Casimir bounds for a Heisenberg magnet in a field on a graph of six sites and six bonds

Site i has spin sᵢ and spin vector Sᵢ (ħ = 1). Enclose the lowest eigenvalue E₀ of
  (a) H = S₁·S₂ + S₂·S₃ + S₃·S₄ + S₃·S₅ + S₃·S₆ + S₅·S₆ − 2Σᵢ Sᵢᶻ, with all spins 1
  (b) H = 2S₁·S₂ + 2S₂·S₃ + 3S₃·S₄ + 3S₃·S₅ + 3S₃·S₆ + 2S₅·S₆ − 6Σᵢ Sᵢᶻ, with all spins 1

(a) Giving each term its own lowest eigenvalue, E₀ ≥ −24. Larger blocks can do better, and the addition of angular momenta solves some of them.

If the spins of two groups of sites add up to p ≥ q, the scalar product of their spin vectors is at least −q(p + 1). Two groups of sites whose spins add up to p and q have, at total spin S, a scalar product of at least [S(S+1) − p(p+1) − q(q+1)]/2. When a block's field μ equals one of its allowed values of S, S(S+1)/2 − μS is least there. Allowing single bonds to take shares of the field, write H as the sum of the left sides in
  −S₄ᶻ ≥ −1
  S₁·S₂ − 2(S₁ + S₂)ᶻ ≥ (6 − 2·2)/2 − 4 = −3
  S₂·S₃ ≥ −1·2 = −2
  S₃·S₄ − (S₃ + S₄)ᶻ ≥ (2 − 2·2)/2 − 1 = −2
  (1/2)S₃·S₅ ≥ −(1/2)·1·2 = −1
  (1/2)[S₃·S₅ − (S₃ + S₅)ᶻ] ≥ (1/2)[(2 − 2·2)/2 − 1] = −1
  (1/2)S₃·S₆ ≥ −1
  (1/2)[S₃·S₆ − (S₃ + S₆)ᶻ] ≥ −1
  (1/2)[S₅·S₆ − (S₅ + S₆)ᶻ] ≥ −1
  (1/2)[S₅·S₆ − 2(S₅ + S₆)ᶻ] ≥ (1/2)[(6 − 2·2)/2 − 4] = −3/2
The shared terms add up: −1 − 1 = −2 for S₄ᶻ; −1·2 = −2 for S₁ᶻ, S₂ᶻ; −1 − 1/2 − 1/2 = −2 for S₃ᶻ; 1/2 + 1/2 = 1 for S₃·S₅, S₃·S₆, S₅·S₆; −1/2 − 1/2 − (1/2)·2 = −2 for S₅ᶻ, S₆ᶻ. So E₀ ≥ −29/2 = −14.5.

Allowing stars (a site with some of its neighbours), write H as the sum of the left sides in
  (2/3)(−S₄ᶻ) ≥ −2/3
  (2/3)[S₁·S₂ − 2(S₁ + S₂)ᶻ] ≥ (2/3)[(6 − 2·2)/2 − 4] = −2
  (2/3)[S₅·S₆ − (S₅ + S₆)ᶻ] ≥ (2/3)[(2 − 2·2)/2 − 1] = −4/3
  (1/3)[S₅·S₆ − 2(S₅ + S₆)ᶻ] ≥ (1/3)[(6 − 2·2)/2 − 4] = −1
  (1/3)[S₂·(S₁ + S₃) − 2(S₁ + S₂ + S₃)ᶻ] ≥ (1/3)[(6 − 2 − 6)/2 − 4] = −5/3
  (1/3)[S₃·(S₄ + S₅) − 2(S₃ + S₄ + S₅)ᶻ] ≥ −5/3
  (1/3)[S₃·(S₄ + S₆) − 2(S₃ + S₄ + S₆)ᶻ] ≥ −5/3
  (1/3)S₃·(S₂ + S₅ + S₆) ≥ −(1/3)·1·4 = −4/3
  (1/3)S₃·(S₂ + S₄ + S₅ + S₆) ≥ −(1/3)·1·5 = −5/3
Here −2/3 − (1/3)·2 − (1/3)·2 = −2 for S₄ᶻ, S₅ᶻ, S₆ᶻ; 2/3 + 1/3 = 1 for S₁·S₂, S₅·S₆; −(2/3)·2 − (1/3)·2 = −2 for S₁ᶻ, S₂ᶻ; 1/3 + 1/3 + 1/3 = 1 for S₂·S₃, S₃·S₄, S₃·S₅, S₃·S₆; −(1/3)·2 − (1/3)·2 − (1/3)·2 = −2 for S₃ᶻ. So E₀ ≥ −13.

Over all pairs of a group with total spin S, Σ Sᵢ·Sⱼ = [S(S+1) − Σ sᵢ(sᵢ+1)]/2. Allowing fully connected groups, write H as the sum of the left sides in
  2(−S₄ᶻ) ≥ −2
  S₁·S₂ − 2(S₁ + S₂)ᶻ ≥ −3
  S₃·(S₂ + S₄) ≥ −1·3 = −3
  S₃·S₅ + S₃·S₆ + S₅·S₆ − 2(S₃ + S₅ + S₆)ᶻ ≥ (6 − 3·2)/2 − 4 = −4
Here −1·2 = −2 for S₁ᶻ, S₂ᶻ, S₃ᶻ, S₅ᶻ, S₆ᶻ. So E₀ ≥ −12.

For an upper bound, take the state with
  S₂ + S₄ + S₅ + S₆ (spin 4) and S₃ coupled to spin 3 up, with scalar product −5 and ⟨S₂ᶻ⟩ = ⟨S₄ᶻ⟩ = ⟨S₅ᶻ⟩ = ⟨S₆ᶻ⟩ = 15/16, ⟨S₃ᶻ⟩ = −3/4
  S₁ᶻ = 1
In a group of sites at its largest spin p, Sᵢ acts as sᵢ/p times the group's spin, and an inner bond gives sᵢsⱼ. The moments follow from a rule: if spins p and q are coupled to total spin S with Sᶻ = S, the first has the mean z component [S(S+1) + p(p+1) − q(q+1)]/(2S + 2). A bond between separate factors of the state gives ⟨Sᵢᶻ⟩⟨Sⱼᶻ⟩. This gives ⟨H⟩ = 15/16 − 5/4 − 5/4 − 5/4 − 5/4 + 1 − 2·4 = −177/16 = −11.0625.

Hence −12 ≤ E₀ ≤ −11.0625, a gap of 8.5% of the trial energy's depth below the spectrum's mean (at 0). Numerically (uncertified) E₀ ≈ −11.1192, so the lower bound has 94% of the slack.

(b) Term by term, E₀ ≥ −66.

Allowing single bonds to take shares of the field, write H as the sum of the left sides in
  −S₁·S₂ ≥ −1
  (1/4)(−S₅·S₆) ≥ −1/4
  3(−S₄ᶻ) ≥ −3
  3[S₁·S₂ − 2(S₁ + S₂)ᶻ] ≥ 3[(6 − 2·2)/2 − 4] = −9
  2S₂·S₃ ≥ −2·1·2 = −4
  3[S₃·S₄ − (S₃ + S₄)ᶻ] ≥ 3[(2 − 2·2)/2 − 1] = −6
  (3/2)S₃·S₅ ≥ −(3/2)·1·2 = −3
  (3/2)[S₃·S₅ − (S₃ + S₅)ᶻ] ≥ (3/2)[(2 − 2·2)/2 − 1] = −3
  (3/2)S₃·S₆ ≥ −3
  (3/2)[S₃·S₆ − (S₃ + S₆)ᶻ] ≥ −3
  (9/4)[S₅·S₆ − 2(S₅ + S₆)ᶻ] ≥ (9/4)[(6 − 2·2)/2 − 4] = −27/4
Here −1 + 3 = 2 for S₁·S₂; −1/4 + 9/4 = 2 for S₅·S₆; −3 − 3 = −6 for S₄ᶻ; −3·2 = −6 for S₁ᶻ, S₂ᶻ; −3 − 3/2 − 3/2 = −6 for S₃ᶻ; 3/2 + 3/2 = 3 for S₃·S₅, S₃·S₆; −3/2 − (9/4)·2 = −6 for S₅ᶻ, S₆ᶻ. So E₀ ≥ −42.

Allowing stars, write H as the sum of the left sides in
  2(−S₁ᶻ) ≥ −2
  2[S₁·S₂ − 2(S₁ + S₂)ᶻ] ≥ 2[(6 − 2·2)/2 − 4] = −6
  2[S₅·S₆ − 2(S₅ + S₆)ᶻ] ≥ −6
  S₃·(S₂ + S₄) − 2(S₂ + S₃ + S₄)ᶻ ≥ (6 − 2 − 6)/2 − 4 = −5
  S₃·(S₄ + S₅) − 2(S₃ + S₄ + S₅)ᶻ ≥ −5
  S₃·(S₄ + S₆) − 2(S₃ + S₄ + S₆)ᶻ ≥ −5
  S₃·(S₅ + S₆) ≥ −3
  S₃·(S₂ + S₅ + S₆) ≥ −1·4 = −4
Here −2 − 2·2 = −6 for S₁ᶻ; −2·2 − 1·2 = −6 for S₂ᶻ, S₅ᶻ, S₆ᶻ; 1 + 1 = 2 for S₂·S₃; 1 + 1 + 1 = 3 for S₃·S₄, S₃·S₅, S₃·S₆; −1·2 − 1·2 − 1·2 = −6 for S₃ᶻ, S₄ᶻ. So E₀ ≥ −36.

Allowing fully connected groups, write H as the sum of the left sides in
  2(−S₁ᶻ) ≥ −2
  (15/8)(−S₄ᶻ) ≥ −15/8
  2[S₁·S₂ − 2(S₁ + S₂)ᶻ] ≥ −6
  (17/16)[S₅·S₆ − 2(S₅ + S₆)ᶻ] ≥ (17/16)[(6 − 2·2)/2 − 4] = −51/16
  (1/4)[S₃·(S₂ + S₄) − 2(S₂ + S₃ + S₄)ᶻ] ≥ (1/4)[(6 − 2 − 6)/2 − 4] = −5/4
  (7/16)[S₃·(S₄ + S₅) − 2(S₃ + S₄ + S₅)ᶻ] ≥ (7/16)[(6 − 2 − 6)/2 − 4] = −35/16
  (7/16)[S₃·(S₄ + S₆) − 2(S₃ + S₄ + S₆)ᶻ] ≥ −35/16
  (1/4)[S₃·(S₂ + S₄ + S₅) − 3(S₂ + S₃ + S₄ + S₅)ᶻ] ≥ (1/4)[(12 − 2 − 12)/2 − 9] = −5/2
  (1/4)[S₃·(S₂ + S₄ + S₆) − 3(S₂ + S₃ + S₄ + S₆)ᶻ] ≥ −5/2
  (1/8)[S₃·(S₄ + S₅ + S₆) − 3(S₃ + S₄ + S₅ + S₆)ᶻ] ≥ (1/8)[(12 − 2 − 12)/2 − 9] = −5/4
  (5/4)S₃·(S₂ + S₄ + S₅ + S₆) ≥ −(5/4)·1·5 = −25/4
  (15/16)[S₃·S₅ + S₃·S₆ + S₅·S₆ − 2(S₃ + S₅ + S₆)ᶻ] ≥ (15/16)[(6 − 3·2)/2 − 4] = −15/4
Here −2 − 2·2 = −6 for S₁ᶻ; −15/8 − (1/4)·2 − (7/16)·2 − (7/16)·2 − (1/4)·3 − (1/4)·3 − (1/8)·3 = −6 for S₄ᶻ; −2·2 − (1/4)·2 − (1/4)·3 − (1/4)·3 = −6 for S₂ᶻ; 17/16 + 15/16 = 2 for S₅·S₆; −(17/16)·2 − (7/16)·2 − (1/4)·3 − (1/8)·3 − (15/16)·2 = −6 for S₅ᶻ, S₆ᶻ; 1/4 + 1/4 + 1/4 + 5/4 = 2 for S₂·S₃; 1/4 + 7/16 + 7/16 + 1/4 + 1/4 + 1/8 + 5/4 = 3 for S₃·S₄; −(1/4)·2 − (7/16)·2 − (7/16)·2 − (1/4)·3 − (1/4)·3 − (1/8)·3 − (15/16)·2 = −6 for S₃ᶻ; 7/16 + 1/4 + 1/8 + 5/4 + 15/16 = 3 for S₃·S₅, S₃·S₆. So E₀ ≥ −559/16 = −34.9375.

For an upper bound, take the state with
  S₂ + S₄ + S₅ + S₆ (spin 4) and S₃ coupled to spin 3 up, with scalar product −5 and ⟨S₂ᶻ⟩ = ⟨S₄ᶻ⟩ = ⟨S₅ᶻ⟩ = ⟨S₆ᶻ⟩ = 15/16, ⟨S₃ᶻ⟩ = −3/4
  S₁ᶻ = 1
This gives ⟨H⟩ = 2·(15/16) + 2·(−5/4) + 3·(−5/4) + 3·(−5/4) + 3·(−5/4) + 2 − 6·4 = −271/8 = −33.875.

Hence −34.9375 ≤ E₀ ≤ −33.875, a gap of 3.1% of the trial energy's depth below the spectrum's mean (at 0). Numerically E₀ ≈ −33.9211, so the lower bound has 96% of the slack.